Lower bounds from smaller clusters, for α α K⁻ π⁻ π⁻

Five point charges move in continuous three-dimensional space, with H = Σ pᵢ²/2mᵢ + Σᵢ<ⱼ qᵢqⱼ/rᵢⱼ and ħ = 1. Particles 1 to 5 are α, α, K⁻, π⁻, π⁻, with charges +2, +2, −1, −1, −1 and masses 35.28, 35.28, 4.672, 1.321, 1.321 in muon masses, so that energies are in muonic hartree. Only Coulomb forces act, and nothing decays. E is the bottom of the spectrum, at zero total momentum, with identical particles symmetric in space. Labels such as 13 name groups of particles. Bound E by splitting H.

Bounds are rounded outwards (lower ones down, upper ones up), with each ν in the sums over pairs rounded down. Gaps, and percentages of them, come from the printed numbers.

If H is split into pieces, E is at least the sum of their ground energies. An attraction −g/r with kinetic energy νk²/2, where the momentum k is conjugate to the separation, has the ground energy −g²/(2ν). An isolated pair has ν = 1/mᵢ + 1/mⱼ:
attracting pairs | g | ν | energy alone
13, 23 | 2 | 1/35.28 + 1/4.672 | −8.251
14, 15, 24, 25 | 2 | 1/35.28 + 1/1.321 | −2.547

Drop the repulsions (12, 34, 35, 45) and divide each particle's kinetic energy equally among its attractions. Rounded down, the pairs get ν₁₃ = ν₂₃ = 0.1164; ν₁₄ = ν₁₅ = ν₂₄ = ν₂₅ = 0.3879, so E ≥ −½[2 × 4/0.1164 + 4 × 4/0.3879] ≥ −54.989. Better, particle 1 gives all to 13; 2 gives all to 23; 3 gives 0.5 to 13 and 0.5 to 23; 4 gives 0.5 to 14 and 0.5 to 24; 5 gives 0.5 to 15 and 0.5 to 25. Then ν₁₃ = ν₂₃ = 0.1353; ν₁₄ = ν₁₅ = ν₂₄ = ν₂₅ = 0.3785, and E ≥ −½[2 × 4/0.1353 + 4 × 4/0.3785] ≥ −50.700.

At zero total momentum p₁ can be eliminated, and any combination Σcₙpₙ with cⱼ − cᵢ = 1 (and c₁ = 0) is conjugate to the separation of i and j. A semidefinite program picks
k₁₃ = 0.377p₂ + p₃ + 0.222p₄ + 0.222p₅, ν₁₃ = 0.1731
k₁₄ = 0.067p₂ + 0.039p₃ + p₄ + 0.042p₅, ν₁₄ = 0.412
k₁₅ = 0.067p₂ + 0.039p₃ + 0.042p₄ + p₅, ν₁₅ = 0.412
k₂₃ = −0.377p₂ + 0.623p₃ − 0.155p₄ − 0.155p₅, ν₂₃ = 0.1731
k₂₄ = −0.067p₂ − 0.027p₃ + 0.933p₄ − 0.025p₅, ν₂₄ = 0.412
k₂₅ = −0.067p₂ − 0.027p₃ − 0.025p₄ + 0.933p₅, ν₂₅ = 0.412
To three decimals, Σνk² is 0.057p₂² + 0.242p₃² + 0.784p₄² + 0.784p₅² + 0.056p₂·p₃ + 0.057p₂·p₄ + 0.057p₂·p₅ + 0.057p₃·p₄ + 0.057p₃·p₅ + 0.056p₄·p₅, and twice the kinetic energy is 0.057p₂² + 0.242p₃² + 0.785p₄² + 0.785p₅² + 0.057p₂·p₃ + 0.057p₂·p₄ + 0.057p₂·p₅ + 0.057p₃·p₄ + 0.057p₃·p₅ + 0.057p₄·p₅. Unrounded, the latter minus the former is positive semidefinite. So E ≥ −½[2 × 4/0.1731 + 4 × 4/0.412] ≥ −42.526.

A triple can also keep part of a repulsion. Each takes a positive part of the kinetic form, which fixes its three ν (rounded here, with their shares of the isolated values; the rest of each is spent in triples that lack that pair). Its energy is at least inf (hφ)/φ for its Hamiltonian h and any φ > 0 (Barta). Here log φ is a polynomial of 255 terms in compactified distances, and Bernstein expansions verify the infimum. With optimized shares:
134 (and likewise 135, 234, 235): potential −0.21/r₁₃ − 0.5/r₁₄ + 0.5/r₃₄, with ν₁₃ = 0.02243 (9.3%), ν₁₄ = 0.12717 (16%), ν₃₄ = 0.04278 (4.4%). Its pair 13 alone would have −0.9831, and the triple is above −0.9972.
145 (and likewise 245): potential −0.46/r₁₄ − 0.46/r₁₅ + 0.5/r₄₅, with ν₁₄ = 0.1138 (14%), ν₁₅ = 0.1138 (14%), ν₄₅ = 0.1109 (7.3%). Its pair 14 alone would have −0.9297, and the triple is above −0.9403.
123: potential −1.58/r₁₃ − 1.58/r₂₃ + 1.92/r₁₂, with ν₁₃ = 0.1925 (79%), ν₂₃ = 0.1925 (79%), ν₁₂ = 0.0011 (1.9%). Its pair 13 alone would have −6.484, and the triple is above −6.5249.
124 (and likewise 125): potential −1.04/r₁₄ − 1.04/r₂₄ + 1.04/r₁₂, with ν₁₄ = 0.3875 (49%), ν₂₄ = 0.3875 (49%), ν₁₂ < 0.0001. Its pair 14 alone would have −1.396, and the triple is above −1.6856.
So E ≥ −4 × 0.9972 − 2 × 0.9403 − 6.5249 − 2 × 1.6856 ≥ −15.766.

From above, 300 correlated Gaussians give E ≤ −12.044, in ball arithmetic. Relative to that energy:
pieces | E ≥ | gap | seconds
pairs, equal shares | −54.989 | 357% | –
pairs, tuned shares | −50.700 | 321% | –
pairs, mixed momenta | −42.526 | 253% | 0.04
triples | −15.766 | 31% | 98
Thus −15.766 ≤ E ≤ −12.044, from the row for triples. Triples close 88% of the gap that pairs leave.

The rest is uncertified. The triples' own trial energies add up to −15.599, so up to about 4.5% of their gap comes from bounding them, and the rest from the splitting. With the repulsions dropped, the best triples would give about −40.7. In the Gaussian state the repulsion is 4.40 (12), 2.48 (34, 35) and 1.26 (45), or 27% of the pairs' gap of 30.482. Each triple's mean in that state exceeds its bound. The last column is the loss, relative to |E|, of the best splitting without that triple and its copies.
triple | mean | excess, over all copies | loss without it
134 (×4) | −0.5534 | 1.7752 | 14%
145 (×2) | −0.3937 | 1.0932 | 5.0%
123 | −6.1955 | 0.3294 | 84%
124 (×2) | −1.4241 | 0.5230 | 46%

The relaxations' optimal ⟨1/r⟩, beside the Gaussian state's:
pairs | coupling | pairs' optimum | triples' optimum | Gaussians
12 | +4 | dropped | 1.3 | 1.10
13, 23 | −2 | 11.6 | 4.9 | 4.61
14, 15, 24, 25 | −2 | 4.85 | 2.2 | 1.72
34, 35 | +1 | dropped | 0.37 | 1.24
45 | +1 | dropped | 0.43 | 1.26